Bounds on the charge gap of carbazole in the Pariser–Parr–Pople model

The molecule is C₁₂H₉N, with the SMILES c1ccc2c(c1)[nH]c1ccccc12. Its 13 heavy atoms, numbered in that order, have one π orbital each, and the 15 bonds are 1–2–3–4–5–6, 7–8–…–13, 1–6, 4–13, 5–7 and 8–13. The Hamiltonian is H = −t Σ hᵢⱼ + Σ εᵢnᵢ + U Σ nᵢ↑nᵢ↓ + Σ Vᵢⱼ(nᵢ − zᵢ)(nⱼ − zⱼ), where hᵢⱼ = Σσ (c†ᵢσ cⱼσ + h.c.) hops along a bond. Here t = 2.4 eV and U = 11.26 eV. The site energy εᵢ is −10 eV on nitrogen 7, and 0 elsewhere. The core charge zᵢ is 2 on atom 7, and 1 elsewhere. The geometry is idealized as flat, with bonds of 1.4 Å and regular rings. The last sum has each pair of atoms once. At r Å apart, Vᵢⱼ is Ohno's form U/√(1 + (Ur/14.4)²) rounded to 0.01 eV, which at the shortest distances gives 7.59 eV at 1.40 Å, 5.54 eV at 2.265 Å and 5.25 eV at 2.425 Å.

E(N) is the lowest energy of this finite lattice model with N π electrons and any spin. We bound Δ = E(15) + E(13) − 2E(14), the model's ionization energy less its electron affinity.

Bounds are rounded outwards (lower ones down, upper ones up). Differences and percentages come from the printed numbers.

The Hückel levels are −11.1619, −5.1769, −4.5389, −3.1548, −2.4000, −2.0699, −1.6911, 1.8169, 2.4000, 2.6710, 3.1618, 4.6755 and 5.4682 eV, so 14 free electrons close a shell below a gap of 3.5080 eV. Atom by atom, the frontier orbitals are (0.40, 0.14, −0.30, −0.35, −0.30, 0.14, 0, 0.30, −0.14, −0.40, −0.14, 0.30, 0.35) at −1.6911 eV and (0.40, −0.05, −0.36, 0.32, −0.21, −0.25, 0.08, −0.21, −0.25, 0.40, −0.05, −0.36, 0.32) at 1.8169 eV.

energy | N = 13 | N = 14 | N = 15 | second difference
free electrons | −58.6959 | −60.3870 | −58.5701 | 3.5080
best determinant found (upper bounds) | −40.713 | −38.477 | −27.971 | 8.270
matrix-product state (upper bounds) | −42.339 | −40.126 | −29.541 | 8.372

To prove Δ > 0, lower bounds on E(13) and E(15) must add up to more than 2×(−40.126) = −80.252 eV. For each N we minimize ⟨H⟩ over moments for which ⟨A†B⟩ is a positive semidefinite matrix and ⟨A†(Σnᵢ − N)⟩ = 0, averaging over the symmetry (1↔10, 2↔11, 3↔12, 4↔13, 5↔8, 6↔9), and verify the dual solution in interval arithmetic. For N = 13 and 15 every multiplet has a member with total Sᶻ = ½, so that is fixed too. Rung 0 draws A and B from 1, cᵢσ, nᵢ, nᵢ↑nᵢ↓, cᵢ↑cᵢ↓ and the spins Sᵢ, and each later rung adds a family, all together with adjoints, spin-rotated images and i ↔ j.

rung | added | most moments | seconds | E(13) ≥ | E(14) ≥ | E(15) ≥ | Δ ≥ | Δ ≤
0 | – | 549 | 1.8 | −53.030 | −50.747 | −39.526 | −12.304 | 29.614
1 | nᵢ↓cᵢ↑ on the 13 atoms | 789 | 2.9 | −48.739 | −46.200 | −36.099 | −4.586 | 20.520
2 | c†ᵢσ cⱼσ′ and cᵢσ cⱼσ′ on the 15 bonds | 2489 | 40 | −44.851 | −42.168 | −32.250 | 3.151 | 12.456
3 | Sᶻᵢcⱼ↑ + S⁻ᵢcⱼ↓ on the 15 bonds | 3499 | 57 | −44.409 | −41.766 | −31.804 | 4.039 | 11.652

Rung 2 is the first to prove Δ > 0. By the last, 14 electrons are favoured over both 13 and 15 for every chemical potential between −40.126 + 44.409 = 4.283 and −31.804 + 40.126 = 8.322 eV. From rung 3 on, the interaction provably widens the free gap of 3.5080 eV. The last brackets on the three energies are 2.070, 1.640 and 2.263 eV wide, which makes that on Δ 7.613 eV wide, or 91% of the trial states' |Δ|.

Rung 2 gives these bounds when it is told less about the sector.

rung 2 with | E(13) ≥ | E(14) ≥ | E(15) ≥ | Δ ≥ | Δ ≤
no condition on Sᶻ | −45.275 | −42.168 | −32.670 | 2.307 | 12.456
only ⟨Σnᵢ⟩ = N | −45.275 | −42.168 | −32.671 | 2.306 | 12.456

These are some of the last rung's uncertified moments, with the symmetry-averaged trial states' in brackets.

moment | N = 13 | N = 14 | N = 15
⟨n₁⟩ | 0.932 (0.962) | 1.001 (0.996) | 1.120 (1.158)
⟨n₂⟩ | 0.909 (0.894) | 1.030 (1.030) | 1.106 (1.054)
⟨n₃⟩ | 0.919 (0.930) | 0.991 (0.985) | 1.099 (1.112)
⟨n₄⟩ | 1.018 (1.016) | 1.053 (1.055) | 1.079 (1.103)
⟨n₅⟩ | 1.104 (1.138) | 1.090 (1.077) | 1.123 (1.084)
⟨n₆⟩ | 0.946 (0.931) | 1.057 (1.052) | 1.160 (1.151)
⟨n₇⟩ | 1.345 (1.259) | 1.558 (1.609) | 1.624 (1.674)
Σ⟨nᵢ↑nᵢ↓⟩ | 2.657 (2.689) | 3.295 (3.312) | 3.766 (3.886)